How many s, p and d electrons does Ta⁶²⁺ have?

Ta⁶²⁺ (sodium-like tantalum) has 11 electrons and a fixed nucleus, with H = Σᵢ(−½∇ᵢ² − 73/rᵢ) + W (continuum, nonrelativistic, atomic units), where W sums 1/rᵢⱼ over 55 pairs. Let n count the electrons with orbital angular momentum l. Bound ⟨n⟩ in an exact ground state, of energy E.

Bounds are rounded outwards (lower ones down, upper ones up). The gap and percentages come from the printed numbers.

The Hartree–Fock determinant [Ne] 3s ²S gives E ≤ −10268. So for any number t, a lower bound L on H + tn gives, in the ground state, t⟨n⟩ ≥ L − E ≥ L + 10268. Smearing the 11 electrons to Gaussians of width s lowers their repulsion, and their difference from a screening charge (charges q shaped like exp(−r²/a²)) has a positive Coulomb energy. Dropping that square gives Onsager's inequality W ≥ Σᵢu(rᵢ) − D, with u(r) = maxₛ[Σq erf(r/√(a² + s²))/r − 1/(√(2π)s)] and D = ΣΣqq′/√(π(a² + a′²)). That leaves independent electrons, whose lowest levels we add up. At t = 0, (q, a) = (1.8, 0.021), (6.1, 0.061), (3, 0.13) gives D ≤ 714.65 (the unrounded sum of self-energies near 61.6, 243, 27.6 and cross terms near 192, 46.3, 144). At a few radii, with one term for each Gaussian and the smeared electron's self-energy last, adding the terms as rounded:

r | best s | u(r) | screened charge 73 − ru
0.01 | 0.014 | 76 + 109 + 26 − 28 = 183 | 71.2
0.02 | 0.017 | 63 + 105 + 26 − 23 = 171 | 69.6
0.05 | 0.027 | 34.6 + 86.7 + 24.3 − 14.8 = 130.8 | 66.5
0.1 | 0.047 | 17.9 + 57.0 + 20.8 − 8.5 = 87.2 | 64.3
0.2 | 0.098 | 9.0 + 30.1 + 13.8 − 4.1 = 48.8 | 63.2
0.5 | 0.26 | 3.58 + 12.10 + 5.91 − 1.53 = 20.06 | 63.0

Lower bounds on the filled levels of −½∇² − 73/r + u are 1s² −2495.37, 2s² −562.56, 2p⁶ −551.23, 3s −238.12, so E ≥ −9661.36 − 714.65 ≥ −10377. That gap, 109 or 1.1% of the upper bound's size, gets divided by t, so t can't be small, while a large t distorts the atom.

The term tn shifts every level of one l by t, so t > 0 bounds the count from below and t < 0 from above. Each time the screening is refitted and the levels are refilled. An l that the determinant leaves empty is only lowered. The table has the best t of a round series, and, if that gives information, a smaller and a larger one.

l | t | L | count
s | 150 | −9772 | ≥ 3.30
s | 300 | −9172 | ≥ 3.65
s | 700 | −8311 | ≥ 2.79
s | −150 | −11126 | ≤ 5.72
s | −300 | −11876 | ≤ 5.36
s | −700 | −15365 | ≤ 7.29
p | 150 | −9476 | ≥ 5.28
p | 300 | −8576 | ≥ 5.64
p | 700 | −8385 | ≥ 2.69
p | −150 | −11422 | ≤ 7.70
p | −300 | −12472 | ≤ 7.35
p | −700 | −16011 | ≤ 8.21
d | −150 | −10516 | ≤ 1.66
d | −300 | −10666 | ≤ 1.33
d | −700 | −13968 | ≤ 5.29

With the s levels raised by 300, (q, a) = (1.8, 0.021), (6.1, 0.061), (3, 0.13) gives D ≤ 714.65 and, per electron, the lower bounds 1s² −2195.37, 2p⁶ −551.23, 2s² −262.56, 3p −233.97, so H + tn ≥ −8457.21 − 714.65 ≥ −9172. Compared with t = 0, the filling has 1 more in 3p, with 1 fewer in 3s. Hence the s count is ≥ (−9172 + 10268)/300 ≥ 3.65.

With the p levels raised by 300, (q, a) = (1.7, 0.02), (6.1, 0.06), (3.1, 0.13) gives D ≤ 713.81 and, per electron, the lower bounds 1s² −2495.22, 2s² −562.67, 2p⁶ −251.37, 3s −238.16, so H + tn ≥ −7862.16 − 713.81 ≥ −8576. The filling is that of t = 0. Hence the p count is ≥ (−8576 + 10268)/300 ≥ 5.64.

With the d levels lowered by 300, (q, a) = (1.8, 0.021), (5.9, 0.061), (3.3, 0.12) gives D ≤ 729.39 and, per electron, the lower bounds 1s² −2493.98, 2s² −561.21, 2p⁶ −549.82, 3d −526.72, so H + tn ≥ −9936.02 − 729.39 ≥ −10666. Compared with t = 0, the filling has 1 more in 3d, with 1 fewer in 3s. Hence the d count is ≤ (−10666 + 10268)/(−300) ≤ 1.33.

Taking the best rows, and that each count lies between 0 and 11:

l | determinant | certified
s | 2 + 2 + 1 | 3.65 to 5.36
p | 6 | 5.64 to 7.35
d | 0 | 0.00 to 1.33

The lower bounds account for 9.29 of the 11 electrons, or 84%. The table shows a positive mean count for s and p, and leaves that open for d.